A lower bound worked in full for SiCN with N–C–Si at 105°, (3e, 4o)

The model geometry is linear, with these bond lengths in Å: C–N 1.17; Si–C 1.85. From there the angle N–C–Si is set to 105°. H is the Coulomb Hamiltonian of 3 electrons in the 4 natural orbitals of a ²A′ CASSCF/cc-pVDZ solution, with 12 inner orbitals (11 a′, 1 a″) kept full.

Orbitals (Cs labels; main atomic weights; outer means beyond the valence shells):
1 (a″): π(C–N); N 2p 53%, C 2p 43%
2 (a′): Si 3p
3 (a″): π*(C–N); C 2p 48%, N 2p 47%
4 (a″): outer

With E_pq = Σ_σ a†_pσ a_qσ, and leaving out the constant energy of the nuclei and inner orbitals, H = Σ h_pq E_pq + ½ Σ (pq|rs)(E_pq E_rs − δ_qr E_ps). The integrals below, rounded to whole millihartrees (mEh), define this finite model, whose lower bounds say nothing about the continuum. Those not related to them by permutation symmetry are zero.
h₁₁ = −1249, h₂₂ = −731, h₃₃ = −863, h₄₄ = −322, h₁₃ = 37, h₁₄ = 101, h₃₄ = 4
(11|11) = 512, (22|22) = 353, (33|33) = 543, (44|44) = 392, (11|22) = 226, (11|33) = 514, (11|44) = 429, (22|33) = 231, (22|44) = 233, (33|44) = 427
(12|12) = 2, (13|13) = 151, (14|14) = 74, (23|23) = 3, (24|24) = 5, (34|34) = 42
(11|13) = −57, (11|14) = −103, (11|34) = −20, (12|23) = 1, (12|24) = 1, (13|14) = −2, (13|22) = 21, (13|33) = −60, (13|34) = −38, (13|44) = −8, (14|22) = −4, (14|33) = −105, (14|34) = 17, (14|44) = −79, (22|34) = 8, (23|24) = 2, (33|34) = −20, (34|44) = −29

Enclose its lowest doublet energy E by a trial state and a certificate short enough to check.

Energy bounds are rounded outwards (lower ones down, upper ones up), and floors on eigenvalues and the certificate's constant are rounded down. Gaps come from the printed energies.

The determinant Φ with occupations |2100⟩ has E₀ = 2h₁₁ + h₂₂ + (11|11) + 2(11|22) − (12|12) = −2267. These orthogonal functions have its spin:
E₃₁²Φ/2, with coupling to Φ (13|13) = 151, lies −2h₁₁ + 2h₃₃ − (11|11) + (33|33) − 2(11|22) + 2(22|33) + (12|12) − (23|23) = 812 above it
E₄₁²Φ/2, with coupling to Φ (14|14) = 74, lies −2h₁₁ + 2h₄₄ − (11|11) + (44|44) − 2(11|22) + 2(22|44) + (12|12) − (24|24) = 1745 above it
On Φ and these, H − E₀ has the lower triangle [0; 151, 812; 74, 42, 1745]. The coefficients 1, −0.18, −0.04 give E ≤ −2267 − 30.5744/1.034 ≤ −2296.56. Full CI, which is numerically exact, gives E ≤ −2296.595, so the correlation energy E₀ − E is 29.595 mEh.

On 3 electrons, H is a sum over pairs of K = (h + h′)/2 + v, where h and h′ act on the pair's two electrons and v is their repulsion. A doublet has on average 1.5 singlet and 1.5 triplet pairs. Each costs at least K's lowest eigenvalue for its spin (the D condition). The normalized pair 11 has 2×(−1249)/2 + 512 = −737.0, and 12 has (−1249 − 731)/2 + 226 ± 2. Here are K's blocks, as rounded lower triangles, each with a floor on its eigenvalues that was proved by exact elimination.
Singlet 11, 13, 14, 22, 33, 34, 44: [−737.0; −54.4, −391.0; −74.2, −20.0, −282.5; 2.0, 1.4, 1.4, −378.0; 151.0, −58.7, −53.7, 3.0, −320.0; −2.8, −92.5, 27.5, 2.8, −25.5, −123.5; 74.0, 24.0, −40.3, 5.0, 42.0, −38.2, 70.0] ≥ −799.0
Singlet 12, 23, 24: [−762.0; 40.5, −563.0; 47.5, 12.0, −288.5] ≥ −774.0
Triplet 12, 23, 24: [−766.0; −38.5, −569.0; −45.5, 8.0, −298.5] ≥ −777.2
Triplet 13, 14, 34: [−693.0; −16.0, −430.5; 16.5, −6.5, −207.5] ≥ −694.6
So E ≥ −1.5×799.0 − 1.5×777.2 = −2364.3, a gap of 229% of the correlation energy.

Holes give the Q condition. The full shell has the Fock elements F₁₁ = −1249 + 512 + 2×226 − 2 + 2×514 − 151 + 2×429 − 74 = 1374, F₂₂ = −731 + 353 + 2×226 − 2 + 2×231 − 3 + 2×233 − 5 = 992, F₃₃ = −863 + 543 + 2×514 − 151 + 2×231 − 3 + 2×427 − 42 = 1828, F₄₄ = −322 + 392 + 2×429 − 74 + 2×233 − 5 + 2×427 − 42 = 2127, F₁₃ = −72, F₁₄ = −262 and F₃₄ = −69, and the energy tr(h + F) = 3156. Its 5 holes have −F for h and the same repulsion, and form 4 singlet and 6 triplet pairs.
Singlet 11, 13, 14, 22, 33, 34, 44: [−175.0; −55.2, −135.5; −53.0, −4.8, −372.3; 2.0, 1.4, 1.4, −143.0; 151.0, −59.4, −53.7, 3.0, −371.0; −2.8, −77.5, 27.0, 2.8, −3.9, −519.8; 74.0, 24.0, −19.1, 5.0, 42.0, −16.6, −671.5] ≥ −687.0
Singlet 12, 23, 24: [−363.5; 40.0, −471.0; 62.5, 27.3, −541.8] ≥ −563.9
Triplet 12, 23, 24: [−367.5; −38.0, −477.0; −60.5, 23.3, −551.8] ≥ −571.5
Triplet 13, 14, 34: [−437.5; −0.8, −520.3; 1.5, −7.0, −603.8] ≥ −604.4
So E ≥ 3156 − 4×687.0 − 6×604.4 = −3218.4, a gap of 3115%.

Subtracting squares first does better. Let γ_pq = ⟨E_pq⟩ and Γ_pq,rs = Σ_στ ⟨a†_pσ a†_qτ a_sτ a_rσ⟩ = Γ_qp,sr = Γ_rs,pq in a real state, so that ⟨H⟩ = Σ h_pq γ_pq + ½ Σ (pr|qs) Γ_pq,rs. ‖B‖² is ⟨B†B⟩ summed over any spin components, and σ_pq = a†_p σ a_q with Pauli's matrices.
s₁ = ‖E₁₃ + 0.36E₂₂ + 0.18E₃₁ − 0.35‖² = 0.1225 + 0.0324γ₁₁ − 0.1224γ₂₂ + γ₃₃ − 0.826γ₁₃ + 1.0324Γ₁₃,₃₁ + 0.1296Γ₂₂,₂₂ + 0.36Γ₁₁,₃₃ + 0.8496Γ₁₂,₃₂
s₂ = ‖σ₁₃ − 0.18σ₃₁ − 0.01σ₂₂‖² = 0.0972γ₁₁ + 0.0003γ₂₂ + 3γ₃₃ − 2.0648Γ₁₃,₁₃ − 1.0324Γ₁₃,₃₁ − 0.0003Γ₂₂,₂₂ + 1.08Γ₁₁,₃₃ + 0.0328Γ₁₂,₂₃ + 0.0164Γ₁₂,₃₂
s₃ = ‖E₁₄ + 0.28E₂₂ + 0.05E₄₁ − 0.28‖² = 0.0784 + 0.0025γ₁₁ − 0.0784γ₂₂ + γ₄₄ − 0.588γ₁₄ + 1.0025Γ₁₄,₄₁ + 0.0784Γ₂₂,₂₂ + 0.1Γ₁₁,₄₄ + 0.588Γ₁₂,₄₂
s₄ = ‖σ₁₄ + 0.07σ₁₁ − 0.05σ₄₁‖² = 0.0222γ₁₁ + 3γ₄₄ + 0.42γ₁₄ − 0.0147Γ₁₁,₁₁ − 2.005Γ₁₄,₁₄ − 1.0025Γ₁₄,₄₁ − 0.399Γ₁₁,₁₄ + 0.3Γ₁₁,₄₄

In ⟨H⟩ − 179.3s₁ − 75.9s₂ − 223.9s₃ − 136.4s₄, these coefficients change:
constant: −0.1225×179.3 − 0.0784×223.9 ≥ −39.52
γ₁₁: −1249 − 0.0324×179.3 − 0.0972×75.9 − 0.0025×223.9 − 0.0222×136.4 ≈ −1265.77
γ₂₂: −731 + 0.1224×179.3 − 0.0003×75.9 + 0.0784×223.9 ≈ −691.52
γ₃₃: −863 − 179.3 − 3×75.9 = −1270
γ₄₄: −322 − 223.9 − 3×136.4 = −955.1
γ₁₃: 74 + 0.826×179.3 ≈ 222.1
γ₁₄: 202 + 0.588×223.9 − 0.42×136.4 ≈ 276.37
Γ₁₁,₁₁: 256 + 0.0147×136.4 ≈ 258.01
Γ₁₃,₁₃: 514 + 2.0648×75.9 ≈ 670.72
Γ₁₃,₃₁: 151 − 1.0324×179.3 + 1.0324×75.9 ≈ 44.25
Γ₁₄,₁₄: 429 + 2.005×136.4 ≈ 702.48
Γ₁₄,₄₁: 74 − 1.0025×223.9 + 1.0025×136.4 ≈ −13.72
Γ₂₂,₂₂: 176.5 − 0.1296×179.3 + 0.0003×75.9 − 0.0784×223.9 ≈ 135.73
Γ₁₁,₁₄: −206 + 0.399×136.4 ≈ −151.58
Γ₁₁,₃₃: 151 − 0.36×179.3 − 1.08×75.9 = 4.48
Γ₁₁,₄₄: 74 − 0.1×223.9 − 0.3×136.4 = 10.69
Γ₁₂,₂₃: 2 − 0.0328×75.9 ≈ −0.49
Γ₁₂,₃₂: 42 − 0.8496×179.3 − 0.0164×75.9 ≈ −111.58
Γ₁₂,₄₂: −8 − 0.588×223.9 ≈ −139.65
Sharing each, unrounded, among its equal moments gives new integrals, and a new K.
Singlet 11, 13, 14, 22, 33, 34, 44: [−749.76; −2.09, −552.92; −9.47, −20.00, −421.67; 2.00, 1.41, 1.41, −420.06; 4.48, −6.33, −53.74, 3.00, −727.00; −2.83, −73.91, 64.53, 2.83, −25.46, −643.55; 10.69, 24.04, −14.01, 5.00, 42.00, −38.18, −563.10] ≥ −750.74
Singlet 12, 23, 24: [−750.65; −0.51, −746.76; 0.26, 12.00, −585.31] ≥ −750.75
Triplet 12, 23, 24: [−754.65; 0.02, −752.76; 1.74, 8.00, −595.31] ≥ −754.68
Triplet 13, 14, 34: [−641.42; −16.00, −394.24; −2.09, 30.53, −727.55] ≥ −730.33
So E ≥ −39.52 − 1.5×750.75 − 1.5×754.68 ≥ −2297.67, a gap of 3.6%, and with the short trial state −2297.67 ≤ E ≤ −2296.56.

What each square buys, with the weights optimized afresh each time:
square | E ≥ with those up to it | E ≥ with all but it
s₁ | −2335.5 | −2336.5
s₂ | −2320.4 | −2319.8
s₃ | −2309.7 | −2311.9
s₄ | −2297.7 | −2309.7

A semidefinite program over all squares of aa, a†a† and a†a (DQG) certifies −2296.615 (a gap of 0.068%, in 0.03 s). Adding T1 and T2′, the sums of two squares of cubic operators whose three-electron terms cancel, gives −2296.596 (exact but for rounding).